A one-dimensional mixture of three Bose gases and one Fermi gas with contact repulsion

Spinless particles fill an infinite line, with ħ = 1, total density 1 and pair potentials λc δ(x − x′). We bound the ground-state energy per particle, E, at λ = 0.05, 0.1, 0.5 and 5.

Species | Density | Mass | c with A | c with B | c with C | c with D
A (boson) | 0.2 | 1 | 8 | 1 | 3 | 3
B (boson) | 0.1 | 1 | 1 | 4 | 1 | 3
C (boson) | 0.6 | 2 | 3 | 1 | 4 | 3
D (fermion) | 0.1 | 2 | 3 | 3 | 3 | –

Bounds on E and e(γ) are rounded outwards (lower ones down, upper ones up). Gaps come from the printed numbers.

A Lieb–Liniger gas of density n, inverse mass μ and coupling g has the energy density μn³e(γ)/2, with γ = g/(μn). Here e rises from γ at weak coupling to π²/3, and is enclosed from its integral equation, at the unrounded γ. The lowest state of any symmetry is bosonic, so this is a lower bound for any set of species that share μ and g. Split H into such pieces, where the μ's of those that hold a species add to at most its 1/mass, and the g's of those that hold a pair to at most its λc. The pieces' energies add to a lower bound. Like fermions never meet, so their coupling counts as ∞.

λ | Piece | n | μ | g | γ | e(γ) ≥ | Energy
0.05 | ABCD | 1 | 0.15 | 0.05 | 0.333 | 0.2588 | 0.01941
0.05 | ACD | 0.9 | 0.25 | 0.1 | 0.444 | 0.3313 | 0.03019
0.05 | BD | 0.2 | 0.1 | 0.1 | 5.00 | 1.768 | 0.00071
0.05 | A | 0.2 | 0.6 | 0.25 | 2.08 | 1.078 | 0.00259
0.05 | B | 0.1 | 0.75 | 0.05 | 0.667 | 0.4640 | 0.00017
0.05 | C | 0.6 | 0.1 | 0.05 | 0.833 | 0.5547 | 0.00599
So E ≥ 0.0590.
0.1 | ABCD | 1 | 0.15 | 0.1 | 0.667 | 0.4640 | 0.03480
0.1 | ACD | 0.9 | 0.26 | 0.2 | 0.855 | 0.5658 | 0.05362
0.1 | BD | 0.2 | 0.088 | 0.15 | 8.52 | 2.194 | 0.00077
0.1 | A | 0.2 | 0.59 | 0.5 | 4.24 | 1.631 | 0.00385
0.1 | B | 0.1 | 0.762 | 0.15 | 1.97 | 1.039 | 0.00040
0.1 | C | 0.6 | 0.09 | 0.1 | 1.85 | 0.9976 | 0.00970
0.1 | D | 0.1 | 0.002 | ∞ | ∞ | 3.289 | 3×10⁻⁶
So E ≥ 0.1031. Unused coupling: BD 0.05.
0.5 | ABCD | 1 | 0.18 | 0.5 | 2.78 | 1.292 | 0.1163
0.5 | ACD | 0.9 | 0.29 | 1 | 3.83 | 1.549 | 0.1637
0.5 | BD | 0.2 | 0.03 | 0.25 | 41.7 | 2.996 | 0.0004
0.5 | A | 0.2 | 0.53 | 2.5 | 23.6 | 2.799 | 0.0059
0.5 | B | 0.1 | 0.79 | 1.25 | 15.8 | 2.602 | 0.0010
0.5 | C | 0.6 | 0.03 | 0.5 | 27.8 | 2.865 | 0.0093
So E ≥ 0.296. Unused coupling: BD 0.75.
5 | ABCD | 1 | 0.3 | 5 | 16.7 | 2.630 | 0.3945
5 | ACD | 0.9 | 0.2 | 10 | 55.6 | 3.065 | 0.2234
5 | A | 0.2 | 0.5 | 25 | 250 | 3.237 | 0.0065
5 | B | 0.1 | 0.7 | 15 | 214 | 3.229 | 0.0011
So E ≥ 0.625. Unused coupling: BD 10, CC 5.

From above, a group of species shares one Lieb–Liniger wavefunction, with μ averaged over its particles and g over its pairs. Groups that overlap are independent, and add the mean field λc n n′ for each two of their species. Separate domains divide the line; n is then the density inside one, and its energy is weighted by its share.

λ | Group | Domain (share) | n | μ | g | γ | e(γ) ≤ | Energy
0.05 | AC | 1 (1) | 0.8 | 0.625 | 0.19375 | 0.388 | 0.2948 | 0.04717
0.05 | B | 1 (1) | 0.1 | 1 | 0.2 | 2.00 | 1.051 | 0.00053
0.05 | D | 1 (1) | 0.1 | 0.5 | ∞ | ∞ | 3.290 | 0.00082
Mean field adds 0.01750, so E ≤ 0.0661.
0.1 | AC | 1 (1) | 0.8 | 0.625 | 0.3875 | 0.775 | 0.5239 | 0.08382
0.1 | B | 1 (1) | 0.1 | 1 | 0.4 | 4.00 | 1.585 | 0.00079
0.1 | D | 1 (1) | 0.1 | 0.5 | ∞ | ∞ | 3.290 | 0.00082
Mean field adds 0.03500, so E ≤ 0.1205.
0.5 | AC | 1 (0.86) | 40/43 | 0.625 | 31/16 | 3.33 | 1.436 | 0.3107
0.5 | B | 1 (0.86) | 5/43 | 1 | 2 | 17.2 | 2.648 | 0.0018
0.5 | D | 2 (0.14) | 5/7 | 0.5 | ∞ | ∞ | 3.290 | 0.0420
Mean field adds 0.0465, so E ≤ 0.401.
5 | AB | 1 (0.34) | 15/17 | 1 | 200/9 | 25.2 | 2.827 | 0.3301
5 | C | 2 (0.56) | 15/14 | 0.5 | 20 | 37.3 | 2.965 | 0.5106
5 | D | 3 (0.1) | 1 | 0.5 | ∞ | ∞ | 3.290 | 0.0823
So E ≤ 0.923.

Method | λ = 0.05 | λ = 0.1 | λ = 0.5 | λ = 5
E ≥, pieces of one species (0.03 s per λ) | 0.0306 | 0.0507 | 0.121 | 0.182
E ≥, pieces of up to two species (0.1 s) | 0.0506 | 0.0870 | 0.231 | 0.405
E ≥, pieces of up to three species (0.2 s) | 0.0586 | 0.1021 | 0.287 | 0.556
E ≥, pieces of up to four species (0.2 s) | 0.0590 | 0.1031 | 0.296 | 0.625
E ≤, all independent | 0.0662 | 0.1218 | 0.477 | 3.733
E ≤, one group | 1.0693 | 1.0693 | 1.070 | 1.070
E ≤, all apart | 0.1132 | 0.1879 | 0.507 | 0.936
E ≤, best grouping | 0.0661 | 0.1205 | 0.401 | 0.923
best gap/upper bound | 11% | 14% | 26% | 32%